Making a bootstrap see the offset charge of three capacitively coupled Josephson junctions

Superconducting islands 1, 2 and 3 and the ground, 0, are joined by the junctions 1–2, 2–0 and 3–0 (area 0.75). A junction of the default area, 1, has capacitance C and Josephson energy 2, in units of e²/2C. A further capacitance C joins 1–3. H = 4(n − g)ᵀc⁻¹(n − g) + V, where c is the capacitance matrix in units of C, nⱼ = −i ∂/∂φⱼ counts Cooper pairs, with no cut-off, the offset charges are g = (0.2, 0, 0), and
  V = −2 cos φ₂ − 1.5 cos φ₃ − 2 cos(φ₁ − φ₂).
Bound the ground energy E₀.

Bounds, including those on ε, are rounded outwards (lower ones down, upper ones up). Gaps and percentages come from the printed numbers.

Here c = [2, −1, −1; −1, 2, 0; −1, 0, 1.75], so the charging energy at g = 0 is (56n₁² + 56n₁n₂ + 64n₁n₃ + 40n₂² + 32n₂n₃ + 48n₃²)/13. With the offsets it is (1400n₁² + 1400n₁n₂ + 1600n₁n₃ + 1000n₂² + 800n₂n₃ + 1200n₃² − 560n₁ − 280n₂ − 320n₃ + 56)/325. With uⱼ = exp(iφⱼ), n − g has the same commutators as n, so squares alone can't prove more than the ground energy at g = 0. But charges are integers, which makes each of these products P nonnegative:
  n₁(n₁ − 1), n₂(n₂ − 1), n₃(n₃ − 1), (n₁ + n₂)(n₁ + n₂ − 1), (n₁ + n₃)(n₁ + n₃ − 1), (n₂ + n₃)(n₂ + n₃ − 1), (n₁ − n₃)(n₁ − n₃ − 1), (n₁ − n₂)(n₁ − n₂ − 1), (n₂ − n₃)(n₂ − n₃ − 1), (n₁ + n₂ + n₃)(n₁ + n₂ + n₃ − 1)

The bound that ignores the offset is min ε, where ε is the local energy of any exp F at g = 0. Take
  F = 0.4 cos φ₂ + 0.3 cos φ₃ + 0.4 cos(φ₁ − φ₂)
  ∂₁F = −0.4 sin(φ₁ − φ₂)
  ∂₂F = −0.4 sin φ₂ + 0.4 sin(φ₁ − φ₂)
  ∂₃F = −0.3 sin φ₃
  ε = (−428 − 96 cos φ₁ − 500 cos φ₂ − 255 cos φ₃ − 500 cos(φ₁ − φ₂) + 160 cos 2φ₂ + 96 cos(φ₂ + φ₃) − 96 cos(φ₂ − φ₃) + 108 cos 2φ₃ + 96 cos(φ₁ − φ₂ + φ₃) − 96 cos(φ₁ − φ₂ − φ₃) + 96 cos(φ₁ − 2φ₂) + 160 cos(2φ₁ − 2φ₂))/650
A sum of squares proves ε ≥ −2.26, so E₀ ≥ −2.26. With more harmonics,
  F = 0.5 cos φ₂ + 0.35 cos φ₃ + 0.5 cos(φ₁ − φ₂) − 0.02 cos 2φ₂ − 0.01 cos 2φ₃ − 0.02 cos(2φ₁ − 2φ₂)
  ε = (−16267 − 3750 cos φ₁ − 6500 cos φ₂ − 2955 cos φ₃ − 24 cos 2φ₁ + 300 cos(φ₁ + φ₂) − 6500 cos(φ₁ − φ₂) + 2250 cos 2φ₂ + 3500 cos(φ₂ + φ₃) − 3500 cos(φ₂ − φ₃) + 1275 cos 2φ₃ + 300 cos(2φ₁ − φ₂) + 3500 cos(φ₁ − φ₂ + φ₃) − 3500 cos(φ₁ − φ₂ − φ₃) + 3750 cos(φ₁ − 2φ₂) − 1000 cos 3φ₂ − 280 cos(2φ₂ + φ₃) + 280 cos(2φ₂ − φ₃) − 200 cos(φ₂ + 2φ₃) + 200 cos(φ₂ − 2φ₃) − 420 cos 3φ₃ + 2250 cos(2φ₁ − 2φ₂) − 200 cos(φ₁ − φ₂ + 2φ₃) + 200 cos(φ₁ − φ₂ − 2φ₃) − 300 cos(φ₁ − 3φ₂) + 40 cos 4φ₂ + 16 cos(2φ₂ + 2φ₃) − 16 cos(2φ₂ − 2φ₃) + 12 cos 4φ₃ − 280 cos(2φ₁ − 2φ₂ + φ₃) + 280 cos(2φ₁ − 2φ₂ − φ₃) − 300 cos(2φ₁ − 3φ₂) − 1000 cos(3φ₁ − 3φ₂) + 16 cos(2φ₁ − 2φ₂ + 2φ₃) − 16 cos(2φ₁ − 2φ₂ − 2φ₃) + 24 cos(2φ₁ − 4φ₂) + 40 cos(4φ₁ − 4φ₂))/16250
Now ε ≥ −1.99, so E₀ ≥ −1.99. On the charge states (−1, 1, 0), (0, −1, 0), (0, 0, 0), (0, 0, 1), (0, 1, 0), (1, −1, 0),
  H = [1336/325, 0, −1, 0, 0, 0; 0, 1336/325, −1, 0, 0, 0; −1, −1, 56/325, −0.75, −1, −1; 0, 0, −0.75, 2.88, 0, 0; 0, 0, −1, 0, 776/325, 0; 0, 0, −1, 0, 0, 776/325],
and the vector (0.2, 0.2, 1, 0.2, 0.3, 0.3) gives E₀ ≤ −0.96.

Level L imposes ⟨O†O⟩ ≥ 0 on products of up to L of V's exponentials, or up to L − 1 and one charge, and ⟨O†PO⟩ ≥ 0 on products of up to L − 1. The duals are checked exactly. The gap is the distance to the best upper bound, relative to the shift E₀(g) − E₀(0) ≈ 0.0804.

L | free moments | lower bound without P | with P | gap | seconds
1 | 30 | −2.070 | −2.069 | 8.8 | 0.05
2 | 238 | −1.50487 | −1.44879 | 1.1 | 2

A trial state with all |nⱼ| ≤ 9 gives E₀ ≤ −1.363. At g = 0, the last bound without P and a similar trial state put E₀(0) in [−1.50487, −1.44346], so these bounds don't prove that the shift is positive. At level 2 the heaviest term with P is about 0.41 O†PO, with P = n₁(n₁ − 1) and O ≈ 1 + 0.1u₂ − 0.1u₃ + 0.1u₃⁻¹ − 0.1u₂⁻¹ − 0.1u₁u₂⁻¹ − 0.2u₁⁻¹u₂, rounded to tenths and without any smaller terms.

kept at level 2 (selected cases) | lower bound | part of the full gain
no P | −1.50487 | 0%
only ⟨P⟩ ≥ 0 | −1.50487 | 0%
only single islands' P | −1.47259 | 57.6%
only P = n₁(n₁ − 1) | −1.47443 | 54.3%
only P = n₂(n₂ − 1) | −1.50487 | 0%
only P = n₃(n₃ − 1) | −1.50487 | 0%
only P = (n₁ + n₂)(n₁ + n₂ − 1) | −1.47443 | 54.3%
only P = (n₁ + n₃)(n₁ + n₃ − 1) | −1.48360 | 37.9%
only P = (n₂ + n₃)(n₂ + n₃ − 1) | −1.50487 | 0%
only P = (n₁ + n₂ + n₃)(n₁ + n₂ + n₃ − 1) | −1.48360 | 37.9%
everything | −1.44879 | 100%

The last optimum without P has ⟨n⟩ = g, and its least ⟨P⟩ is ⟨n₁(n₁ − 1)⟩ = 0.0083, so ⟨P⟩ ≥ 0 by itself doesn't exclude it.

As the first offset varies:

g₁ | E₀, from level 2 and a trial state
0 | [−1.505, −1.443]
0.1 | [−1.497, −1.422]
0.3 | [−1.365, −1.279]
0.4 | [−1.277, −1.200]